Four spins coupled to three boson modes

X and Z are Pauli matrices, a string is a product of them, and a₁, a₂ and a₃ annihilate bosons. Enclose the lowest eigenvalue E₀ of
  (a) H = −2Z₁Z₃ + Z₂Z₄ − 4X₁ − X₂ − 4X₃ − 3X₄ + a₁†a₁ + (a₁ + a₁†)(Z₁ + Z₂ + Z₃) + a₂†a₂ + (a₂ + a₂†)(−Z₁ − Z₃ + 2Z₄) + 4a₃†a₃ + (a₃ + a₃†)(−Z₁ + Z₄)
  (b) H = −Z₁Z₃ + Z₂Z₄ − X₁ − 4X₂ − 2X₃ − 3X₄ + a₁†a₁ + (a₁ + a₁†)(2Z₁ + 2Z₂ + Z₃) + a₂†a₂ + (a₂ + a₂†)(−Z₁ − Z₃ + 2Z₄) + 4a₃†a₃ + (a₃ + a₃†)(Z₁ + Z₄)
  (c) H = Z₁Z₃ − 2Z₂Z₄ − 4X₁ − X₂ − 4X₃ − 4X₄ + 2a₁†a₁ + (a₁ + a₁†)(2Z₁ + Z₂ + Z₃) + a₂†a₂ + (a₂ + a₂†)(2Z₁ + Z₃ + Z₄) + a₃†a₃ + (a₃ + a₃†)(2Z₁ − Z₄)

Bounds are rounded outwards (lower ones down, upper ones up). Percentages come from the rounded numbers as printed.

(a) A mode of frequency ω that couples to a spin operator Q has ωa†a + (a + a†)Q = ω(a + Q/ω)†(a + Q/ω) − Q²/ω. The first term is nonnegative, and is dropped. Here Q²/ω is
  (Z₁ + Z₂ + Z₃)²/1 = 3 + 2Z₁Z₂ + 2Z₁Z₃ + 2Z₂Z₃, for a₁
  (−Z₁ − Z₃ + 2Z₄)²/1 = 6 + 2Z₁Z₃ − 4Z₁Z₄ − 4Z₃Z₄, for a₂
  (−Z₁ + Z₄)²/4 = 1/2 − (1/2)Z₁Z₄, for a₃
so H ≥ −19/2 + K, with K = −6Z₁Z₃ + Z₂Z₄ − 4X₁ − X₂ − 4X₃ − 3X₄ − 2Z₁Z₂ − 2Z₂Z₃ + (9/2)Z₁Z₄ + 4Z₃Z₄. On any set of mutually anticommuting strings P, Σ⟨P⟩² ≤ 1, because the operator Σ⟨P⟩P has the mean Σ⟨P⟩² and squares to that same number. These inequalities can be added with weights. The weighted sets
  2 × {X₁, Z₁Z₂}
  4 × {Z₁Z₃, X₁}
  2 × {Z₁Z₃, X₃}
  1 × {X₂, Z₂Z₃}
  1 × {X₃, Z₂Z₃}
  5 × {X₄, Z₁Z₄}
  1 × {Z₂Z₄, X₂}
  4 × {X₃, Z₃Z₄}
add up to 6⟨Z₁Z₃⟩² + ⟨Z₂Z₄⟩² + 6⟨X₁⟩² + 2⟨X₂⟩² + 7⟨X₃⟩² + 5⟨X₄⟩² + 2⟨Z₁Z₂⟩² + 2⟨Z₂Z₃⟩² + 5⟨Z₁Z₄⟩² + 4⟨Z₃Z₄⟩² ≤ 20. By Cauchy–Schwarz, with each squared coupling divided by its coefficient in that sum,
  ⟨K⟩² ≤ 20·(36/6 + 1 + 16/6 + 1/2 + 16/7 + 9/5 + 4/2 + 4/2 + (81/4)/5 + 16/4) = 11047/21,
so E₀ ≥ −32.4358.

For an upper bound, give the spins (⟨Z⟩, ⟨X⟩) = (−0.96, 0.28), (−0.96, 0.28), (−0.96, 0.28), (0.96, 0.28), so that ⟨Q⟩ is −2.88 for a₁, 3.84 for a₂ and 1.92 for a₃. A coherent state with a = −⟨Q⟩/ω adds −⟨Q⟩²/ω, and ⟨H⟩ = −2·(−0.96)·(−0.96) + (−0.96)·0.96 − 4·0.28 − 0.28 − 4·0.28 − 3·0.28 − 8.2944 − 14.7456 − 0.25·3.6864 = −30.0864.

Hence −32.4358 ≤ E₀ ≤ −30.0864, a gap of 7.8% of the trial energy's depth below the mean over all spin states with no bosons (at 0).

(b) Here Q²/ω is
  (2Z₁ + 2Z₂ + Z₃)²/1 = 9 + 8Z₁Z₂ + 4Z₁Z₃ + 4Z₂Z₃, for a₁
  (−Z₁ − Z₃ + 2Z₄)²/1 = 6 + 2Z₁Z₃ − 4Z₁Z₄ − 4Z₃Z₄, for a₂
  (Z₁ + Z₄)²/4 = 1/2 + (1/2)Z₁Z₄, for a₃
so H ≥ −31/2 + K, with K = −7Z₁Z₃ + Z₂Z₄ − X₁ − 4X₂ − 2X₃ − 3X₄ − 8Z₁Z₂ − 4Z₂Z₃ + (7/2)Z₁Z₄ + 4Z₃Z₄. The weighted sets
  1 × {X₁, Z₁Z₂}
  8 × {X₂, Z₁Z₂}
  2 × {Z₁Z₃, X₁}
  6 × {Z₁Z₃, X₃}
  4 × {X₂, Z₂Z₃}
  4 × {X₄, Z₁Z₄}
  1 × {Z₂Z₄, X₄}
  4 × {X₄, Z₃Z₄}
add up to 8⟨Z₁Z₃⟩² + ⟨Z₂Z₄⟩² + 3⟨X₁⟩² + 12⟨X₂⟩² + 6⟨X₃⟩² + 9⟨X₄⟩² + 9⟨Z₁Z₂⟩² + 4⟨Z₂Z₃⟩² + 4⟨Z₁Z₄⟩² + 4⟨Z₃Z₄⟩² ≤ 30. By Cauchy–Schwarz,
  ⟨K⟩² ≤ 30·(49/8 + 1 + 1/3 + 16/12 + 4/6 + 9/9 + 64/9 + 16/4 + (49/4)/4 + 16/4) = 20615/24,
so E₀ ≥ −44.8080.

For an upper bound, give the spins (⟨Z⟩, ⟨X⟩) = (−1, 0), (−0.96, 0.28), (−1, 0), (0.96, 0.28), so that ⟨Q⟩ is −4.92 for a₁, 3.92 for a₂ and −0.04 for a₃. Then ⟨H⟩ = −(−1)·(−1) + (−0.96)·0.96 − 4·0.28 − 3·0.28 − 24.2064 − 15.3664 − 0.25·0.0016 = −43.4548.

Hence −44.8080 ≤ E₀ ≤ −43.4548, a gap of 3.1% of the trial energy's depth below the mean over all spin states with no bosons (at 0).

(c) Here Q²/ω is
  (2Z₁ + Z₂ + Z₃)²/2 = 3 + 2Z₁Z₂ + 2Z₁Z₃ + Z₂Z₃, for a₁
  (2Z₁ + Z₃ + Z₄)²/1 = 6 + 4Z₁Z₃ + 4Z₁Z₄ + 2Z₃Z₄, for a₂
  (2Z₁ − Z₄)²/1 = 5 − 4Z₁Z₄, for a₃
so H ≥ −14 + K, with K = −5Z₁Z₃ − 2Z₂Z₄ − 4X₁ − X₂ − 4X₃ − 4X₄ − 2Z₁Z₂ − Z₂Z₃ − 2Z₃Z₄. The weighted sets
  2 × {X₁, Z₁Z₂}
  2 × {Z₁Z₃, X₁}
  4 × {Z₁Z₃, X₃}
  1 × {X₂, Z₂Z₃}
  2 × {Z₂Z₄, X₄}
  2 × {X₄, Z₃Z₄}
add up to 6⟨Z₁Z₃⟩² + 2⟨Z₂Z₄⟩² + 4⟨X₁⟩² + ⟨X₂⟩² + 4⟨X₃⟩² + 4⟨X₄⟩² + 2⟨Z₁Z₂⟩² + ⟨Z₂Z₃⟩² + 2⟨Z₃Z₄⟩² ≤ 13. By Cauchy–Schwarz,
  ⟨K⟩² ≤ 13·(25/6 + 4/2 + 16/4 + 1 + 16/4 + 16/4 + 4/2 + 1 + 4/2) = 1885/6,
so E₀ ≥ −31.7248.

For an upper bound, give the spins (⟨Z⟩, ⟨X⟩) = (−0.96, 0.28), (−0.96, 0.28), (−0.96, 0.28), (−0.8, 0.6), so that ⟨Q⟩ is −3.84 for a₁, −3.68 for a₂ and −1.12 for a₃. Then ⟨H⟩ = (−0.96)·(−0.96) − 2·(−0.96)·(−0.8) − 4·0.28 − 0.28 − 4·0.28 − 4·0.6 − 0.5·14.7456 − 13.5424 − 1.2544 = −27.704.

Hence −31.7248 ≤ E₀ ≤ −27.704, a gap of 15% of the trial energy's depth below the mean over all spin states with no bosons (at 0).